⁸⁴Mo in the p1/2–g9/2 shell model with pairing and quadrupole forces, spin 2

⁸⁴Mo is modelled as four protons and four neutrons outside an inert ⁷⁶Sr core, in the finite basis of the orbits 1p1/2 and 0g9/2 at ε = 0 and 0.9 MeV. They interact only through isovector pairing of time-reversed states, with G = 0.15 MeV (so that a J = 0 pair in one orbit gains (j + ½)G), and the force −0.025 MeV·(r₁r₂/b²)² P₂(cos θ₁₂) between distinct nucleons, for oscillator orbitals of length b. Bound E, the lowest of the 804 levels with spin I = 2 and either parity.

After allowing for any numerical error, bounds are rounded outwards (lower ones down, upper ones up). Gaps come from the printed numbers.

Diagonal elements of the interaction V, in MeV:
p1/2–p1/2, J = 0, 1: −0.15, 0
p1/2–g9/2, J = 4, 5: 0, 0 (T = 0) and 0, 0 (T = 1)
g9/2–g9/2, J = 0…9: −0.93, −0.16, −0.12, −0.06, −0.003, 0.05, 0.09, 0.09, 0.03, −0.10
Between J = 0 pairs in p1/2, g9/2, V ≈ [−0.15, −0.34; −0.34, −0.93].

Average over all determinants of protons (p1/2)² (g9/2)², neutrons (p1/2)² (g9/2)². Pair counts times means of the unrounded V, isospin 0 then 1, are 3·0 + 3·(−0.150) for p1/2–p1/2 and 2.2·(−0.017) + 3.8·0.004 for g9/2–g9/2, with a mean of 0 for the other 16 pairs. With Σε = 3.6, this centroid, taken without regard to spin, is 3.13.

H is the sum over 28 pairs of V + (ε₁ + ε₂)/7, whose lowest eigenvalues, with their (J, T), are at least −0.840 (0⁺, 1), −0.001 (1⁺, 0), 0.013 (0⁺, 1) and 0.096 (1⁺, 0). So E ≥ 28·(−0.840) ≥ −23.52. By Yang's bound one pair state holds at most 8·18/(2·24) = 3 pairs, so filling the multiplets gives E ≥ 9·(−0.840) + 9·(−0.001) + 9·0.013 + 1·0.096 ≥ −7.36.

Minimizing ⟨H⟩ over two-body density matrices that obey necessary conditions gives a lower bound. Coupled to good angular momentum, the matrix has 18 entries, with ⟨I²⟩ = 6 (which fixes the spin only on average). D, Q and G require ⟨O†O⟩ ≥ 0 for O = aa, a†a† and a†a, and T1 and T2 require ⟨O†O + OO†⟩ ≥ 0 for a†a†a† and a†a†a, in blocks labelled by the rank, parity and isospin of O. Where a row's optimum clearly violates a block not yet imposed, one is named.
conditions | blocks, largest size | E ≥ | gap | violated eigenvalue | time
D | 14, 2 | −12.90 | 872% | G(1⁺, 0): −4.2 | 10 ms
DQ | 28, 2 | −12.73 | 861% | G(1⁺, 0): −3.0 | 20 ms
DG | 38, 2 | 0.40 | 65% | T2(11/2⁺, 1/2): −0.063 | 30 ms
DQG | 52, 2 | 0.40 | 65% | T2(11/2⁺, 1/2): −0.063 | 50 ms
+T1 | 93, 5 | 0.40 | 65% | T2(11/2⁺, 1/2): −0.063 | 90 ms
+T2 | 140, 16 | 0.71 | 47% | – | 0.2 s
From above, diagonalization in the better parity sector (7,190 states, 0.3 s) gives 1.48. So 0.71 ≤ E ≤ 1.48 MeV, with the lower bound from the +T2 row, whose own certificate isn't printed. Gaps to that upper bound are shares of 1.65 MeV, the trial state's gain below the centroid.

In the trial state, the DQG certificate's squares make up its gap of 1.08 MeV (G 90%, D 10%). Of its 24 G blocks, these matter most. Listed, from unrounded values, are the lowest eigenvalue at the DQ optimum, the MeV lost if the block is dropped, its squares' value in the trial state, and the main transitions in its leading square.
block | eigenvalue | loss | value | transitions
(0⁺, 1) | −0.34 | 1.3 | <0.001 | 82% g9/2→g9/2, 18% p1/2→p1/2
(4⁻, 0) | −1.56 | 0.29 | 0.04 | 94% g9/2→p1/2, 6% p1/2→g9/2
(5⁻, 0) | −1.56 | 0.29 | 0.05 | 94% g9/2→p1/2, 6% p1/2→g9/2
(1⁺, 0) | −3.00 | 0.16 | <0.001 | 98% p1/2→p1/2
(9⁺, 0) | −0.79 | 0.14 | 0.16 | 100% g9/2→g9/2
(7⁺, 0) | −0.79 | 0.12 | 0.27 | 100% g9/2→g9/2
(3⁺, 0) | −0.50 | 0.11 | 0.12 | 100% g9/2→g9/2
(5⁺, 0) | −0.75 | 0.059 | 0.29 | 100% g9/2→g9/2

The orbits' occupations (uncertified), and the number of pairs in the fullest J = 0 isotriplet:
optimum | p1/2 | g9/2 | pairs
DQ | 2.00 | 6.00 | 17.93
DQG | 3.62 | 4.38 | 3.32
+T1 | 3.62 | 4.38 | 3.32
+T2 | 3.71 | 4.29 | 3.21
diagonalization | 3.80 | 4.20 | 2.96

With ⟨H⟩ ≤ 1.48 added, the last rung proves that the lowest state has, on average, 2.12 to 4.00 nucleons in p1/2 and 3.99 to 5.88 in g9/2.